A particle in a floor plan of 15 rectangles

· · · A · ·
B · C D · ·
E F G H I J
K L M N O ·

The columns are 1, 1, 4, 2, 2 and 1 wide, and the rows, from the top, 2, 4, 4 and 3 high. Bound the lowest eigenvalue λ of the continuum −∇² in the lettered region, with ψ = 0 on its walls. Where is the coarse lower bound's slack?

Bounds are rounded outwards (lower ones down, upper ones up). Gaps come from the printed bounds.

Enlarging the region lowers λ, so the enclosing 11×13 box gives λ ≥ π²(1/121 + 1/169) ≥ 0.1399. Rounding it into a disc of the same area 106 also lowers it (Faber–Krahn), so λ ≥ 2.4048²π/106 ≥ 0.1713. Along a wall-to-wall chord of length ℓ, the kinetic energy is at least π²/ℓ² per unit probability. Summed over the axis-parallel chords through a point, 1/ℓ² is 1/169 + 1/121 = 290/20449 in H; 1/169 + 1/100 = 269/16900 in N; 1/121 + 1/121 = 2/121 in E and G; 1/121 + 1/100 = 221/12100 in K and M; 1/121 + 1/49 = 170/5929 in F and I; 1/100 + 1/49 = 149/4900 in L and O; and no less in A, B, C, D and J. So λ ≥ 290π²/20449 ≥ 0.1399.

The inscribed 10×7 rectangle EFGHIKLMNO gives λ ≤ 149π²/4900 ≤ 0.3002. A better trial state mixes the normalized ground states of three rectangles, each extended by zero: u₁ on EFGHIKLMNO (10×7, level 0.3002), u₂ on CDGHMN (6×11, level 0.3558) and u₃ on EFGHIJ (11×4, level 0.6985). Where they overlap, (∫uᵢuⱼ, ∫∇uᵢ·∇uⱼ) is (0.703, 0.127) for u₁u₂; (0.686, 0.195) for u₁u₃; (0.639, 0.105) for u₂u₃. These are rounded to the safe side, and ψ = 10u₁ + 7u₂ + u₃ has ∫ψ² ≥ 271.086 and ∫|∇ψ|² ≤ 71.3027, so λ ≤ 0.2631.

Hersch's method gives each shared edge its own number p, and adds p∫ψ² over that edge to the energy on one side and −p∫ψ² on the other, which changes nothing in total. Each rectangle then separates into intervals with these Robin coefficients at their ends (∞ at walls), and λ is at least the lowest rectangle's level. The table gives each interval's two coefficients and its ground state, with rounded constants and coordinates measured within the rectangle, and adds up the exact levels, each rounded down.

rectangle | x ends: ground state | y ends: ground state | level ≥
A | (∞, ∞): sin(πx/2) | (−1.5, ∞): sinh(1.49(2−y)) | 2.467 − 2.228 = 0.239
B | (∞, ∞): sin(πx) | (−3.1, ∞): sinh(3.10(4−y)) | 9.869 − 9.610 = 0.259
C | (∞, 0.23): sin(0.500x) | (−0.3, ∞): sinh(0.198(4−y)) | 0.250 − 0.040 = 0.210
D | (−0.23, ∞): sin(0.603(2−x)) | (−0.41, 1.5): sinh(0.389(4−y) + 0.27) | 0.363 − 0.152 = 0.211
E | (∞, −1): x | (0.21, 3.1): sin(0.462(4−y) + 0.15) | 0.213
F | (1, −0.53): sinh(0.228x + 0.23) | (0.28, ∞): sin(0.517(4−y)) | −0.052 + 0.267 = 0.215
G | (0.53, 0.1): sin(0.328x + 0.55) | (0.2, 0.3): cos(0.325y − 0.55) | 0.107 + 0.105 = 0.212
H | (−0.1, 0.42): cos(0.311x + 0.31) | (0.19, 0.41): cos(0.344y − 0.50) | 0.096 + 0.118 = 0.214
I | (−0.42, 1.13): sinh(0.286(2−x) + 0.26) | (0.37, ∞): sin(0.542(4−y)) | −0.082 + 0.294 = 0.212
J | (−1.13, ∞): sinh(0.633(1−x)) | (∞, ∞): sin(πy/4) | −0.401 + 0.616 = 0.215
K | (∞, −0.96): sin(0.345x) | (∞, −0.21): sin(0.339y) | 0.119 + 0.114 = 0.233
L | (0.96, −0.39): sin(0.405x + 0.40) | (∞, −0.28): sin(0.227y) | 0.164 + 0.051 = 0.215
M | (0.39, 0.08): cos(0.296x − 0.92) | (∞, −0.2): sin(0.351y) | 0.087 + 0.123 = 0.210
N | (−0.08, 0.32): cos(0.285x + 0.27) | (∞, −0.19): sin(0.363y) | 0.081 + 0.131 = 0.212
O | (−0.32, ∞): sin(0.501(2−x)) | (∞, −0.37): sinh(0.194y) | 0.251 − 0.038 = 0.213

Hence λ ≥ 0.210, set by C and M. Subdividing tightens this. Each row below uses the optimal p on its grid for the lower bound, and Rayleigh–Ritz with piecewise biquadratic functions for the upper one. Graded parts grow as 1:3:5:… from both ends.

parts per side | numbers p | functions | lower | upper | gap/upper | time
1 | 19 | 39 | 0.213 | 0.229 | 7.0% | 8 ms
2 equal | 98 | 197 | 0.2174 | 0.2262 | 3.9% | 30 ms
4 equal | 436 | 873 | 0.2210 | 0.2253 | 1.9% | 70 ms
8 equal | 1832 | 3665 | 0.2230 | 0.2250 | 0.89% | 0.2 s
8 graded | 1832 | 3665 | 0.22387 | 0.22480 | 0.41% | 0.4 s
16 graded | 7504 | 15009 | 0.22449 | 0.22476 | 0.12% | 0.9 s

The certificate's 0.210 closes 72% of the gap between Faber–Krahn's 0.1713 and the upper bound 0.22476.

With undivided rectangles, the best p makes all 15 levels equal, and their Lagrange multipliers act as probabilities. On the best trial state the 15 inequalities have a total slack of 0.22476 − 0.213 ≈ 0.012. The shares, uncertified, are:

rectangle | multiplier | trial probability | slack
G | 44.8% | 45.5% | 35.2%
H | 18.6% | 18.6% | 33.7%
M | 11.2% | 12.5% | 0.3%
C | 8.7% | 7.5% | 5.1%
N | 5.0% | 5.4% | 0.5%
I | 4.4% | 3.9% | 11.4%
F | 2.3% | 2.1% | 5.4%
D | 2.5% | 2.1% | 4.5%
O | 1.2% | 1.1% | 1.6%
L | 0.8% | 0.8% | 0.5%
J | 0.1% | 0.1% | 1.3%
the other four together | 0.4% | 0.4% | 0.5%